Barta bounds for the 3dπ level of NaLi¹³⁺ at R = 1.2

An electron in ℝ³ has H = −½Δ − 11/r_A − 3/r_B in atomic units, with A and B fixed 1.2 apart. With ξ = (r_A+r_B)/1.2 and η = (r_B−r_A)/1.2, 3dπ is ρe^(iφ)f(ξ)g(η), in cylindrical ρ and φ, where f has no node and g has one node. We enclose its energy E without any integral.

Bounds are rounded outwards (lower ones down, upper ones up). Gaps come from the printed bounds.

For E = −(25/18)p², 2r_Ar_B(H−E) acts on fg as the sum of
X = −(ξ²−1)∂² − 4ξ∂ + p²(ξ²−1) − 16.8ξ and Y = −(1−η²)∂² + 4η∂ + p²(1−η²) − 9.6η.
X's lowest eigenvalue α and Y's second β grow with p and cancel at 3dπ, so α + β ≥ 0 at some p proves E ≥ −(25/18)p². Barta's inequality, applied between the nodes, keeps them within the ranges of Xf/f and Yg/g for trial functions with the right numbers of nodes. These ratios have poles unless Xf and Yg vanish at the nodes.

From below, take p = 2.652, t = (ξ−1)/(ξ+1) in [0,1), and f = (ξ+1)^(1.168) e^(−2.652ξ)h(t). Then Xf/f has the term (5.304×3.168 − 16.8)ξ ≥ 0.003072, and the rest is −8.5311 − 2.5322t − [t(1−t)²h″ + (2 − 10.272t − 2.336t²)h′]/h. Put h = exp(∫v dt) with v = 0.229. That makes the rest
−8.9891 − 0.2324t + 0.6398t² − 0.0524t³,
whose turning and end values are −8.9891 at t = 0, −9.0105 at 0.19 and −8.6341 at 1. Adding the ξ term's 0.003072, α ≥ −9.008.
Put g = (η−0.615)exp(∫v dη) with v = ℓ + (η−0.615)(0.485 − 0.267η), where ℓ ≈ 1.9782 has the least degree that makes Yg vanish at 0.615. Then Yg/g = 7.0331 − 9.6η − 7.0331η² − (1−η²)(3.4714 + 1.6472η − 0.4756η² − 0.3467η³ + 0.0713η⁴) + 4η(1.6799 + 0.6492η − 0.267η²) − (−5.4632 − 4.4904η − 0.97η² + 0.534η³), the last bracket coming from differentiating the factor (η−0.615). That is
9.0249 − 0.0371η + 0.4807η² + 0.3919η³ − 0.5469η⁴ − 0.3467η⁵ + 0.0713η⁶,
whose turning and end values are 9.0219 at η = −1, 9.0953 at −0.58, 9.0242 at 0.04, 9.1903 at 0.74 and 9.0382 at 1. So β ≥ 9.021, α + β ≥ 0.013, and E ≥ −(25/18)(2.652)² ≥ −9.769. Here and below, coefficients are shown rounded, but each step and value uses the exact ones.

From above, take p = 2.633, and f = (ξ+1)^(1.19) e^(−2.633ξ)h(t). Then Xf/f has the term (5.266×3.19 − 16.8)ξ ≤ −0.00146, and the rest is −8.6465 − 2.6061t − [t(1−t)²h″ + (2 − 10.152t − 2.38t²)h′]/h. Put h = exp(∫v dt) with v = 0.208. That makes the rest
−9.0625 − 0.5377t + 0.5816t² − 0.0433t³,
whose turning and end values are −9.0625 at t = 0, −9.1915 at 0.49 and −9.0620 at 1. Adding the ξ term's −0.00146, α ≤ −9.063.
Put g = (η−0.612)exp(∫v dη) with v = ℓ + (η−0.612)(0.461 − 0.208η), where ℓ ≈ 1.9570 has the least degree that makes Yg vanish at 0.612. Then Yg/g = 6.9327 − 9.6η − 6.9327η² − (1−η²)(3.3934 + 1.5546η − 0.3506η² − 0.2447η³ + 0.0433η⁴) + 4η(1.6748 + 0.5883η − 0.208η²) − (−5.4733 − 4.3299η − 0.922η² + 0.416η³)
= 9.0126 − 0.1253η + 0.0865η² + 0.5513η³ − 0.3939η⁴ − 0.2447η⁵ + 0.0433η⁶,
whose turning and end values are 8.5672 at η = −1, 9.0406 at −0.30, 8.9935 at 0.26, 9.0259 at 0.71 and 8.9298 at 1. So β ≤ 9.041, α + β ≤ −0.022, and E ≤ −(25/18)(2.633)² ≤ −9.628.

At p = 2.652, α's floor −9.008 becomes −11.07 without the coefficient 0.229. At p = 2.652, β's floor 9.021 becomes 6.61 with the node 0.615 at 0.565, 7.47 with the node 0.615 at 0.665, 5.88 without the coefficient 0.485 and 7.29 without the coefficient −0.267. Without (ξ+1)^(1.168), Xf/f would fall like −6.192ξ and give no bound.

Tuning p, the nodes and the polynomials in the two exponents, of the listed degrees in t and η, gives these bounds on E. It starts from a fit to the finite-difference results below. The slack is how far the floors lie under α and β at the true p.
degrees | lower | upper | gap/(−E) | slack under α, β | time
0, 1 | −14.9 | −8.8 | 63% | 2, 3 | 30 ms
0, 2 | −11.3 | −9.2 | 22% | 2, 0.6 | 50 ms
1, 3 | −9.76 | −9.64 | 1.2% | 0.006, 0.05 | 60 ms
1, 4 | −9.726 | −9.667 | 0.61% | 0.006, 0.002 | 70 ms
2, 5 | −9.7217 | −9.7167 | 0.051% | 0.0009, 0.002 | 70 ms
3, 7 | −9.719811 | −9.719733 | 0.00080% | 6×10⁻⁶, 4×10⁻⁵ | 80 ms
4, 9 | −9.719787 | −9.719775 | 0.00012% | <10⁻⁶, 9×10⁻⁶ | 0.1 s

Finite differences, uncertified, give E ≈ −9.71978 and α = −β ≈ −9.049, with g vanishing at η ≈ 0.613.